Relaxation rate of a facilitated spin chain with a softened constraint

In equilibrium the sites of an infinite chain independently hold 0 or 1, with probabilities 1/2 and 1/2. Site i is redrawn at rate 1 if at least one of the sets {i − 1, i + 1}, {i − 1, i + 2} and {i + 1, i + 3} holds only 1's, and at rate 1/20 otherwise. Bound the generator's gap Δ.

All bounds are rounded outwards (lower ones down, upper ones up). The percentage width comes from the printed bounds, as does the percentage after “at least”, which is rounded down.

Minus the generator is H = Σhᵢ, where hᵢ = g(1 − average over site i), and the rate g depends on the context, which is written with a dot for that site. Comparison with independent sites gives Δ ≥ 1/20.

On 2 free sites (in parentheses) between fixed ones, the slowest blocks of H are
0(00,01,10,11)000 (and 1 more with this spectrum): [[2,−1,−1,0], [−1,2,0,−1], [−1,0,2,−1], [0,−1,−1,2]]/40, eigenvalues 0, 1/20 (×2), 1/10
0(00,01,10,11)010 (and 4 more with this spectrum): [[2,−1,−1,0], [−1,21,0,−20], [−1,0,21,−20], [0,−20,−20,40]]/40, characteristic polynomial x(40x − 21)(40x² − 63x + 4), eigenvalues 0, (63 − √3329)/80, 21/40, (63 + √3329)/80
0(00,01,10,11)100 (and 2 more with this spectrum): [[2,−1,−1,0], [−1,2,0,−1], [−1,0,21,−20], [0,−1,−20,21]]/40, characteristic polynomial x(20x − 1)(800x² − 880x + 61), eigenvalues 0, 1/20, (22 − √362)/40, (22 + √362)/40
0(00,01,10,11)101: [[21,−20,−1,0], [−20,21,0,−1], [−1,0,21,−20], [0,−1,−20,21]]/40, eigenvalues 0, 1/20, 1, 21/20

On 3 free sites, the slowest blocks of H are
0(000,001,010,011,100,101,110,111)000 (and 1 more with this spectrum): [[3,−1,−1,0,−1,0,0,0], [−1,3,0,−1,0,−1,0,0], [−1,0,3,−1,0,0,−1,0], [0,−1,−1,3,0,0,0,−1], [−1,0,0,0,3,−1,−1,0], [0,−1,0,0,−1,22,0,−20], [0,0,−1,0,−1,0,3,−1], [0,0,0,−1,0,−20,−1,22]]/40, characteristic polynomial x(20x − 1)²(10x − 1)²(3200x³ − 4000x² + 696x − 29), eigenvalues 0, 1/20 (×2), 0.0640, 1/10 (×2), 0.135, …
0(000,001,010,011,100,101,110,111)010 (and 1 more with this spectrum): [[3,−1,−1,0,−1,0,0,0], [−1,22,0,−20,0,−1,0,0], [−1,0,22,−20,0,0,−1,0], [0,−20,−20,41,0,0,0,−1], [−1,0,0,0,3,−1,−1,0], [0,−1,0,0,−1,22,0,−20], [0,0,−1,0,−1,0,22,−20], [0,0,0,−1,0,−20,−20,41]]/40, characteristic polynomial x(20x − 1)(40x − 21)(40x − 23)(40x² − 63x + 4)(160x² − 268x + 29), eigenvalues 0, 1/20, (63 − √3329)/80, (67 − √3329)/80, 21/40, …

Upper bounds. A test function Σₓe^(ikx)uₓ gives Δ ≤ f/S, its Dirichlet form over its variance, per site. Below, [w] is 1 where the string w occurs and 0 elsewhere. For u = [000] at k = 0, f sums probability × rate × |change|² over one direction of each move that contributes: 00(1→0)00 1/32 × 1/40 × 9; 00(1→0)01 1/32 × 1/40 × 4; 00(1→0)100 1/64 × 1/40 × 1; 00(1→0)101 1/64 × 1/2 × 1; 00(1→0)110 1/64 × 1/40 × 1; 00(1→0)111 1/64 × 1/2 × 1; 10(1→0)00 1/32 × 1/40 × 4; 10(1→0)01 1/32 × 1/40 × 1; 1(1→0)00 1/16 × 1/40 × 1. S is the Fourier sum of the covariances at all distances. The best few distinct bounds from each length of string, with k the best multiple of π/2 or π/3 for each u:
u | mean | covariance at distance 0, 1, … | k | S | f | Δ ≤
[0] | 1/2 | 1/4 | 0 | 1/4 | 21/160 | 21/40
[00] | 1/4 | 3/16, 1/16 | 0 | 5/16 | 5/64 | 1/4
[01] | 1/4 | 3/16, −1/16 | π | 5/16 | 63/320 | 63/100
[000] | 1/8 | 7/64, 3/64, 1/64 | 0 | 15/64 | 41/1280 | 41/300
[100] | 1/8 | 7/64, −1/64, −1/64 | π/2 | 9/64 | 71/1280 | 71/180
[0000] | 1/16 | 15/256, 7/256, 3/256, 1/256 | 0 | 37/256 | 13/640 | 26/185
[00000] | 1/32 | 31/1024, 15/1024, 7/1024, 3/1024, … | 0 | 83/1024 | 127/10240 | 127/830
[000000] | 1/64 | 63/4096, 31/4096, 15/4096, 7/4096, … | 0 | 177/4096 | 301/40960 | 0.171
Optimizing u on 2, 3, 7, 9 sites (2, 4, 64, 256 parameters, 0.5 s) gives Δ ≤ 0.245, 0.134, 0.1039, 0.1025 at k = 0.

Lower bounds. Let εₘ be the least nonzero level of m consecutive terms with the worst fixed boundary. Terms more than 3 apart commute, so their products are ≥ 0, and ‖h‖ ≤ 1. Squaring the block and adding its translates, as Knabe did, then gives Δ ≥ (mεₘ − 3²)/(m − 3), which no length below makes positive. More flexibly, a semidefinite program makes Σᵢⱼhᵢhⱼ/(m − |i − j|) − γΣhᵢ/m + Y⊗1 − 1⊗Y ≥ 0 on the block, where Y acts on the excited states of m − 1 terms, within each class of strings that they connect. Over all translates Y cancels and only distant products are missing, so H² ≥ γH and Δ ≥ γ.
m | largest matrix | εₘ ≥ | that boundary | unknowns in Y | γ | seconds
4 | 16 | 1/20 | 0…000 | 448 | fails (≈ −0.024) | 0.1
5 | 32 | 1/20 | 0…000 | 1920 | 0.0804 | 2
6 | 64 | 1/20 | 0…000 | 7936 | 0.0969 | 80
7 | 128 | 0.049999 | 0…000 | – | not run | 0.1
8 | 256 | 0.049999 | 0…000 | – | not run | 0.4

What mattered at m = 5. Each version of that inequality is limited by a worst block state (uncertified), whose products at distance 0, 1, … add up to about the best γ, in units of its energy. With Y = 0 it has 65, 8, 1, 24, 2% of its energy on successive terms, whereas Y forces equal shares.
version | % of its energy in the leading contexts | products by distance | γ
Y = 0 | 0·111: 34, 0·101: 15, 1·111: 9, 1·011: 8, the rest: 34 | 0.694, −0.257, 0.089, −0.852, 0.023 | none
no products beyond distance 3 | 0·111: 17, 0·000: 12, 0·001: 10, 0·101: 9, the rest: 52 | 0.4755, −0.2103, −0.0280, −0.2108 | 0.0264
full | 0·000: 21, 0·001: 16, 0·111: 13, 0·010: 12, the rest: 38 | 0.2997, −0.1238, −0.0032, −0.1120, 0.0198 | 0.0804

So 0.0969 ≤ Δ ≤ 0.1025, a width of 5.5% of the upper bound. The level ε₈ ≤ 0.050001, with ≈0, ≈0, ≈0, ≈0, ≈0, ≈0, ≈0, 100% of its energy on successive terms (averaged over its degenerate states), lies at least 48% below Δ: the ends put it inside the bulk gap.